Counting the levels of a shifted logarithmic potential

In the continuum in three dimensions, H = −∇² + V(r) (ħ = 1, mass ½), with V(r) = 10 ln(1 + r). For E = 21, 19 and 16, limit the number N(ℓ) of levels below E with angular momentum ℓ, and the total Σ(2ℓ + 1)N(ℓ).

Limits and their constants are rounded outwards to the digits shown (lower ones down, upper ones up), before being turned into whole counts. The tables' limits and the percentages come from the printed numbers.

In t = ln r, N(ℓ) counts the levels of −d²/dt² − q below −λ², where λ = ℓ + ½ and q = r²(E − V). At E = 21, q = 21r² − 10r² ln(1 + r), which peaks at r ≈ 4.4 and vanishes at 7.17. As q ≤ 80.09 ≤ 9.5², only ℓ ≤ 8 can count (Hardy). Each nodal interval needs its own share of ∫q₊^p dt, where q₊ = max(q, 0) (Bargmann for p = 1, otherwise Glaser–Martin–Grosse–Thirring):
∫q₊ dt ≈ 103.05, times 1/2, gives N ≤ 51.53/λ
∫q₊² dt ≈ 5636.8, times 3/16, gives N ≤ 1057/λ³
∫q₊⁴ dt ≈ 2.5111×10⁷, times 945/8192, gives N ≤ 2897000/λ⁷
∫√q₊ dt ≈ 17.378, times 2/π, gives N ≤ 11.07, as V is monotonic (Calogero–Cohn)
Solvable wells in t, with y ∝ r^b, give both limits. Morse's c + A(2y − y²) has ⌈(√A − √(λ² − c))/|b| − ½⌉ levels. Pöschl and Teller's c + Ay/(1 + y)² has ⌈(√(A + b²/4) − 2√(λ² − c))/b − ½⌉ levels. A negative count means none. Interval arithmetic proves:
(a) Aimed at ℓ = 0, y = (r/4.4)^(3/2) allows q ≥ −1.96 + 78(2y − y²), so N ≥ ⌈5.387 − 2√(λ² + 1.96)/3⌉.
(b) Aimed at ℓ = 6, y = (r/4.1)⁴ allows q ≤ 29.58 + 224y/(1 + y)², so N ≤ ⌈3.275 − √(λ² − 29.58)/2⌉ for λ² > 29.58.
(c) Aimed at ℓ = 0, y = r/4.4 allows q ≤ 0.09 + 80(2y − y²), so N ≤ ⌈8.445 − √(λ² − 0.09)⌉.
The table has the three integral limits that depend on λ, which are to be rounded down, and the lettered ones, which are to be rounded up. Then come the range that all the limits prove, Calogero and Cohn's included, and the true N from a validated node count.
ℓ | p=1 | p=2 | p=4 | (a) | (b) | (c) | proved | N
0 | 103.1 | 8460 | 371000000 | 4.39 | none | 8.05 | 5–9 | 5
1 | 34.4 | 314 | 170000 | 4.01 | none | 6.98 | 5–7 | 5
2 | 20.7 | 67.7 | 4750 | 3.47 | none | 5.97 | 4–6 | 4
3 | 14.8 | 24.7 | 451 | 2.87 | none | 4.96 | 3–5 | 4
4 | 11.5 | 11.6 | 77.6 | 2.24 | none | 3.96 | 3–4 | 3
5 | 9.37 | 6.36 | 19.1 | 1.60 | 2.87 | 2.96 | 2–3 | 2
6 | 7.93 | 3.85 | 5.91 | 0.95 | 1.50 | 1.96 | 1–2 | 2
7 | 6.88 | 2.51 | 2.18 | 0.30 | 0.70 | 0.96 | 1 | 1
8 | 6.07 | 1.73 | 0.91 | −0.36 | 0.01 | −0.04 | 0 | 0
The total, 158, is bracketed by 5 + 15 + 20 + 21 + 27 + 22 + 13 + 15 = 138 and 9 + 21 + 30 + 35 + 36 + 33 + 26 + 15 = 205. For ℓ ≤ 8, Bargmann alone allows 884, and all the integrals 410. Numerically, as λ rises from ½, N drops at λ ≈ 1.89, 3.56, 5.16, 6.70 and 8.21. These have Σλ ≈ 25.52 and Σλ³ ≈ 1043, which are 50% and 99% of their Lieb–Thirring limits, 51.53 and 1057.

At E = 19, q = 19r² − 10r² ln(1 + r), which peaks at r ≈ 3.5 and vanishes at 5.69. As q ≤ 48.51 ≤ 7.5², only ℓ ≤ 6 can count. The integrals are about 61.894, 2050.5, 3351800 and 13.418, so N ≤ 30.95/λ, 384.5/λ³, 386700/λ⁷ and 8.55.
(a) Aimed at ℓ = 0, y = (r/3.5)^(3/2) allows q ≥ −1.33 + 47(2y − y²), so N ≥ ⌈4.070 − 2√(λ² + 1.33)/3⌉.
(b) Aimed at ℓ = 4, y = (r/3.1)⁴ allows q ≤ 13.5 + 176y/(1 + y)², so N ≤ ⌈2.855 − √(λ² − 13.5)/2⌉ for λ² > 13.5.
(c) Aimed at ℓ = 0, y = r/3.3 allows q ≤ 49(2y − y²), so N ≤ ⌈6.500 − λ⌉.
ℓ | p=1 | p=2 | p=4 | (a) | (b) | (c) | proved | N
0 | 61.9 | 3080 | 49500000 | 3.23 | none | 6.00 | 4–6 | 4
1 | 20.7 | 114 | 22700 | 2.80 | none | 5.00 | 3–5 | 3
2 | 12.4 | 24.7 | 634 | 2.23 | none | 4.00 | 3–4 | 3
3 | 8.85 | 8.97 | 60.2 | 1.61 | none | 3.00 | 2–3 | 2
4 | 6.88 | 4.22 | 10.4 | 0.97 | 1.56 | 2.00 | 1–2 | 2
5 | 5.63 | 2.32 | 2.55 | 0.32 | 0.81 | 1.00 | 1 | 1
6 | 4.77 | 1.41 | 0.79 | −0.34 | 0.18 | 0.00 | 0 | 0
The total, 71, is bracketed by 4 + 9 + 15 + 14 + 9 + 11 = 62 and 6 + 15 + 20 + 21 + 18 + 11 = 91.

At E = 16, q = 2r²(8 − 5 ln(1 + r)), which peaks at r ≈ 2.5 and vanishes at 3.95. As q ≤ 21.71 ≤ 5.5², only ℓ ≤ 4 can count. The integrals are about 27.301, 404.63, 132480 and 8.8587, so N ≤ 13.66/λ, 75.87/λ³, 15290/λ⁷ and 5.64.
(a) Aimed at ℓ = 0, y = (r/2.5)^(3/2) allows q ≥ −0.81 + 22(2y − y²), so N ≥ ⌈2.626 − 2√(λ² + 0.81)/3⌉.
(b) Aimed at ℓ = 3, y = (r/2.3)⁴ allows q ≤ 7.93 + 60y/(1 + y)², so N ≤ ⌈1.500 − √(λ² − 7.93)/2⌉ for λ² > 7.93.
(c) Aimed at ℓ = 0, y = (r/1.9)^(5/2) allows q ≤ 0.22 + 104y/(1 + y)², so N ≤ ⌈3.610 − 4√(λ² − 0.22)/5⌉.
ℓ | p=1 | p=2 | p=4 | (a) | (b) | (c) | proved | N
0 | 27.4 | 607 | 1960000 | 1.93 | none | 3.48 | 2–4 | 3
1 | 9.11 | 22.5 | 895 | 1.45 | none | 2.48 | 2–3 | 2
2 | 5.47 | 4.86 | 25.1 | 0.85 | none | 1.65 | 1–2 | 1
3 | 3.91 | 1.77 | 2.38 | 0.21 | 0.47 | 0.84 | 1 | 1
4 | 3.04 | 0.84 | 0.41 | −0.44 | −0.25 | 0.03 | 0 | 0
The total, 21, is bracketed by 2 + 6 + 5 + 7 = 20 and 4 + 9 + 10 + 7 = 30.